Vibrational levels v = 0 to 4 of ¹¹⁵In⁸⁰Se

The ²Σ⁺ state of ¹¹⁵In⁸⁰Se, not rotating and with electron spin ignored, is modelled in cm⁻¹ on the whole line by

H = −0.9156 d²/dx² + V, V = 15400y² − 100y³ + 400y⁴ + 1100y⁵ + 1800y⁶, y = 1 − e⁻ˣ < 1.

Here x = 1.6(r − 2.431) for a bond length r in Å, and the reduced mass 47.134 u gives the kinetic coefficient K = 0.9156. V was fitted to B3LYP/def2-TZVPP energies from 2.24 to 2.73 Å (rms error 0.2 cm⁻¹ about its unrounded minimum) and made to keep a single well outside that range; the rounded numbers define H.

Enclose the eigenvalues E₀ < … < E₄. Could a single Morse curve have these 5 levels? All claims are about this model, not about experiment.

Bounds, including derived ones and any figure marked "at least", are rounded outwards (lower ones down, upper ones up). Unless stated otherwise, widths and differences come from the printed numbers.

A lower bound on E₄ from a trial function needs one on E₅ first. The Morse curve M = 15400y² − 1 lies under V, since V − M ≈ 1 − 100y³ + 400y⁴ + 1100y⁵ + 1800y⁶ is never negative for y ≤ 1 (Sturm's theorem). Its levels, 237.4889(v + ½) − 0.9156(v + ½)² − 1, are lower bounds by the min–max principle: E₀ ≥ 117.5, E₁ ≥ 353.1, E₂ ≥ 586.9, E₃ ≥ 818.9, E₄ ≥ 1049.1 and E₅ ≥ 1277.4.

As trial functions take φ_v = exp(−(129.332 − v)x − 129.84e⁻ˣ) L_v^(258.664 − 2v)(259.68e⁻ˣ), with L a Laguerre polynomial. They are the eigenfunctions of a Morse curve close to 15436(y − 6.16×10⁻⁵)², and their mean energies ε and variances σ² are rational. Kato's inequalities, ε − σ²/(β − ε) ≤ E_v ≤ ε + σ²/(ε − α) for E_(v−1) ≤ α < ε < β ≤ E_(v+1), pass each level's best bound so far to its neighbour. Going down, the first step is 1051.004340 − 0.2019/(1277.4 − 1051.004340) for E₄. Going up from E₀ ≤ 118.53311, the first step is 354.256182 + 0.03976/235.723072 for E₁.

v | ε | σ² | lower | upper
0 | 118.533103 | 0.02433 | 118.53299 | 118.53311
1 | 354.256182 | 0.03976 | 354.25601 | 354.25636
2 | 588.230122 | 0.06400 | 588.22984 | 588.23040
3 | 820.473474 | 0.09657 | 820.47305 | 820.47389
4 | 1051.004340 | 0.2019 | 1051.00344 | 1051.00522

Lehmann's method uses all functions at once: if (H − λ)(H − 1277.4) is negative on a j-dimensional space, at least j levels lie between λ and 1277.4, and as at most 5 lie below that, E_(5−j) > λ. Take exp(−(125.332 + k)x − 129.84e⁻ˣ) for k = 0, …, N − 1, which span φ₀ to φ₄ at N = 5. With Ritz values from above, the widths, in parts per million of the fundamental (235.7 cm⁻¹), are as follows. The first row is the table above, and the others are taken before rounding. Only the first row's time includes optimizing the exponents.

functions | E₀ | E₁ | E₂ | E₃ | E₄ | time
one each | 0.51 | 1.5 | 2.4 | 3.6 | 7.6 | 600 ms
N = 5 | <0.001 | 0.039 | 0.17 | 0.61 | 3.5 | 6 ms
N = 9 | <0.001 | <0.001 | <0.001 | 0.0038 | 0.58 | 10 ms
N = 13 | <0.001 | <0.001 | <0.001 | <0.001 | <0.001 | 10 ms

To these digits no ε falls below its level, though only that of φ₀ is an upper bound in general. The best of these enclosures for ¹¹⁵In⁸⁰Se, rounded outwards, are:

v | E_v | E_v − 2E_(v−1) + E_(v−2)
0 | [118.53304, 118.53305] | –
1 | [354.25611, 354.25612] | –
2 | [588.23009, 588.23010] | [−1.74911, −1.74907]
3 | [820.47346, 820.47347] | [−1.73063, −1.73059]
4 | [1051.00410, 1051.00411] | [−1.71275, −1.71271]

A Morse spectrum has equal second differences, so these levels are not one. Extrapolating it from the lowest three gives 6E₂ − 8E₁ + 3E₀ for v = 4. That lies in [1050.93070, 1050.93087], and is too low by at least 0.073 cm⁻¹.

Gaps and ratios use the printed bounds unless stated. Intermediate decimals and uncertified values are each rounded from full precision.